Two electrons in an elliptic quantum dot

Two electrons in a trap with frequencies 1 and 2.5 have the relative Hamiltonian H = p² + ¼[x² + 6.25y²] + λ/r on ℝ², in oscillator units, with λ = 9. E₁ ≤ E₂ ≤ … are its triplet levels that are even in x and odd in y.

Bounds, including ρ, are rounded outwards (lower ones down, upper ones up). Gaps come from the printed numbers.

At λ = 0, the levels (i + ½) + 2.5(j + ½), with i even and j odd, begin with 4.25 at (0, 1), 6.25 at (2, 1), 8.25 at (4, 1), 9.25 at (0, 3), 10.25 at (6, 1), 11.25 at (2, 3), 12.25 at (8, 1) and 13.25 at (4, 3). The tangent 9/r ≥ 13.5/2.65 − 4.5r²/2.65³ takes 0.96724 off each squared trap frequency, leaving modes 0.1810 and 2.2984. So E₁ ≥ 8.632 from 5.0943 + 0.5 × 0.1810 + 1.5 × 2.2984 and E₂ ≥ 8.994 from 5.0943 + 2.5 × 0.1810 + 1.5 × 2.2984.

Trial functions are rᵏ sin lθ exp(−0.4r²), with θ the angle from the x axis and |l| ≤ k ≤ D. H sends rᵏ to (l² − k²)rᵏ⁻² + λrᵏ⁻¹ + (1.6k + 1.6)rᵏ + (0.9225 − 1.3125 cos²θ)rᵏ⁺², and between l = 1, 3 and 5, cos²θ has diagonal 1/4, 1/2, 1/2 and couplings 1/4 and 1/4.

Levels rise with λ, and if Eₙ₊₁ ≥ ρ, a state with mean η < ρ and variance σ² proves Eₙ ≥ η − σ²/(ρ − η). So start from E₈ ≥ 13.25, and raise λ while the Ritz value of E₇ (D = 28) stays under that.
λ | Ritz values just below η | η − σ²/(ρ − η) | from here on
2.5 | 9.32, 10.88, 11.23, 12.41 | 13.1285 − (1.4×10⁻⁵)/(13.25 − 13.1285) | E₇ ≥ 13.128
3.75 | 8.24, 9.85, 11.53, 11.77 | 12.98101 − (9.80×10⁻⁷)/(13.128 − 12.98101) | E₆ ≥ 12.981
6.25 | 8.23, 9.55, 10.92, 12.51 | 12.9547 − (2.7×10⁻⁷)/(12.981 − 12.9547) | E₅ ≥ 12.954
7.25 | 8.68, 10.04, 11.35 | 12.8798 − (2.2×10⁻⁶)/(12.954 − 12.8798) | E₄ ≥ 12.879

At λ = 9, take ρ = 12.879. On the lowest three Ritz vectors, each negative eigenvalue μ of H − ρ against (H − ρ)² gives one of Lehmann's lower bounds ρ + 1/μ, from E₃ down. E₁'s gap is relative to its Coulomb shift 5.15.
D | functions | E₃ | E₂ | E₁ | σ² for E₁ | gap | time
4 | 6 | [10.33, 14.64] | [6.01, 12.32] | ≤ 10.088 | 1.9 | – | 7 ms
6 | 12 | [10.86, 13.23] | [9.24, 11.44] | ≤ 9.602 | 1.0 | – | 9 ms
8 | 20 | [11.10, 12.59] | [9.45, 11.06] | [5.30, 9.45] | 0.37 | 81% | 10 ms
12 | 42 | [11.56, 12.17] | [10.72, 10.86] | [9.3895, 9.3963] | 0.018 | 0.13% | 20 ms
16 | 72 | [12.073, 12.121] | [10.8413, 10.8443] | [9.394998, 9.395099] | 0.00034 | 0.0020% | 40 ms
24 | 156 | [12.117969, 12.117994] | [10.84398400, 10.84398468] | [9.395082835, 9.395082847] | 3.8×10⁻⁸ | 2.3×10⁻⁷% | 0.10 s
Neither 6.25 nor 8.994 could have served as Temple's ρ for E₁. E₁'s trial state has weights 0.2751, 0.4991, 0.1821, 0.0372, 0.0056, 0.0007 in l = 1, 3, 5, 7, 9, 11, and under 0.0001 in each other l.